The Hartree–Fock weight in HMgCl, from energy moments

HMgCl is linear, in the order H–Mg–Cl along z. It has Mg–H = 1.68 Å and Mg–Cl = 2.21 Å. Ĥ is the Coulomb Hamiltonian of 10 electrons (20 more are frozen) in 8 orbitals: 7σ² 8σ² 3π⁴ 9σ² of Hartree–Fock (RHF) in cc-pVDZ, and the span of their 3 most occupied MP2 natural virtuals. Its rounded integrals define a finite-basis problem, not the continuum one. Energies are in mEh, with totals counted from E(RHF) = −659.760 Eh. The Fock levels are 7σ −1032 (89% on Cl), 8σ −481 (83% on Cl), 3π −434 (96% on Cl), 9σ −412 (54% on H), 10σ 477 and 4π 684. Percentages are uncertified weights of orbitals on atoms and, below, of vectors in excitations i → a of the RHF determinant (only the largest are listed).

ψ is the lowest of 328 ¹A₁ states (in C₂v), with energy E₀. Bound w = |⟨Φ|ψ⟩|², for the RHF determinant Φ, from its Lanczos coefficients a_k (diagonal) and b_k, which encode its energy moments, and a sharp floor under the second level. Bounds are rounded outwards. Widths are taken from the printed bounds; other table entries, intermediate steps and diagnostics use unrounded values.

As exceptions, (V/D)², the share of the variance and the share of the slack come from the printed numbers.

The second ¹A₁ level (57% 8σ → 10σ), rounded down, is β = 600. A verified Cholesky factorization of Ĥ − β plus a rank-one term proves that only ψ lies below it (this step needs the whole matrix, and is not timed below). So w is Φ's whole weight below 600. These are the heaviest excitations in ψ, each with the norm V and mean energy D of its part of ĤΦ, and the first-order weight (V/D)² (all uncertified):
excitation | coupling V | energy D | (V/D)² | weight in ψ
8σ 3π → 10σ 4π | 162 | 1671 | 0.0094 | 0.0073
3π² → 4π² | 161 | 1733 | 0.0086 | 0.0067
8σ² → 4π² | 87 | 1680 | 0.0027 | 0.0024
8σ² → 10σ² | 78 | 1333 | 0.0034 | 0.0021
3π 9σ → 10σ 4π | 52 | 1631 | 0.0010 | 0.00081

Their V² make up 85% of the variance, b₁² = 283.92². With a₁ = 0, Cantelli's inequality gives w ≥ 600²/(600² + 283.92²) ≈ 0.817. Next, a₂ = 1965.67, so the Ritz values are 982.835 ∓ √(982.835² + 283.92²) = −40.19 and 2005.86. As E₀ is below the first, averaging (Ĥ − 2005.86)² in Φ gives w ≤ (283.92² + 2005.86²)/2046.05² ≈ 0.981 (Gauss). For the other side, the pivots of the Lanczos matrix minus β start from d₁ = −600, with d₂ = 1965.67 − 600 + 283.92²/600 = 1500.0. Closing the chain with a* = β + b₂²/d₂ = 600 + 518.87²/1500.0 = 779.5 makes β an eigenvalue, with the levels −47.8, 600 and 2192.9 (Gauss–Radau) and the lowest eigenvector (1, −0.1682, 0.1055). No spectrum with these moments has less weight below β (Chebyshev–Markov–Stieltjes), so w ≥ 1/(1 + 0.1682² + 0.1055²) ≈ 0.962.

Repeating this for 6 steps (0.5 ms to find a_k and b_k), the lowest levels also enclose E₀ (Lehmann, Ritz). The last column uses the uncertified w = 0.97765:
k | a_k | b_k | d_k | a* | E₀ ≥ | E₀ ≤ | w ≥ | w ≤ | width/(1 − w)
1 | 0 | 284 | −600 | 466 | −134.4 | 0 | 0.817 | 1 | 8.2
2 | 1966 | 519 | 1500 | 779 | −47.8 | −40.1 | 0.962 | 0.981 | 0.85
3 | 3144 | 867 | 2365 | 918 | −42.52 | −41.91 | 0.9762 | 0.9782 | 0.089
4 | 3091 | 1346 | 2173 | 1434 | −42.18 | −42.06 | 0.97740 | 0.97782 | 0.019
5 | 3063 | 1351 | 1629 | 1721 | −42.130 | −42.103 | 0.97758 | 0.97772 | 0.0063
6 | 3364 | 1448 | 1643 | 1876 | −42.1207 | −42.1134 | 0.977633 | 0.977673 | 0.0018

At k = 3, 72% of the slack is in the lower bound, whose spectrum puts 0.0031 at 600. The true second level has 0.00013, and the heaviest excited levels have 0.0025 at 1608 (41% 8σ² → 4π²), 0.0010 at 1813 (50% 7σ 3π → 10σ 4π) and 0.014 at 1834 (50% 3π² → 4π²), uncertified. Lowering β to 279 or 86 would leave w ≥ 0.9725 or 0.950. Knowing E₀ = −42.12 would give Eckart's w ≥ 600/642.12 ≈ 0.934, and Gordon's w ≤ 1/(1 + (42.12/283.92)²) ≈ 0.979, and then [0.9755, 0.9778] at k = 2, [0.97748, 0.97769] at k = 3 and [0.977618, 0.977661] at k = 4.

Varying Mg–Cl, with new orbitals each time:
Mg–Cl | b₁ | a₂ | b₂ | β | w ≥ (Cantelli) | w at k = 2 | w later | heaviest excitation
1.90 Å | 292 | 2037 | 521 | 688 | 0.847 | [0.965, 0.981] | [0.9771, 0.9786] at k = 3 | 0.71% 3π² → 4π²
2.21 Å | 284 | 1966 | 519 | 600 | 0.817 | [0.962, 0.981] | [0.9762, 0.9782] at k = 3 | 0.73% 8σ 3π → 10σ 4π
2.60 Å | 273 | 1910 | 544 | 485 | 0.759 | [0.953, 0.981] | [0.9735, 0.9779] at k = 3 | 0.62% 3π² → 4π²
3.00 Å | 264 | 1882 | 583 | 390 | 0.685 | [0.939, 0.982] | [0.9722, 0.9761] at k = 4 | 0.76% 9σ 3π → 10σ 4π
3.50 Å | 255 | 1882 | 626 | 297 | 0.576 | [0.914, 0.983] | [0.9686, 0.9728] at k = 5 | 1.1% 9σ² → 10σ²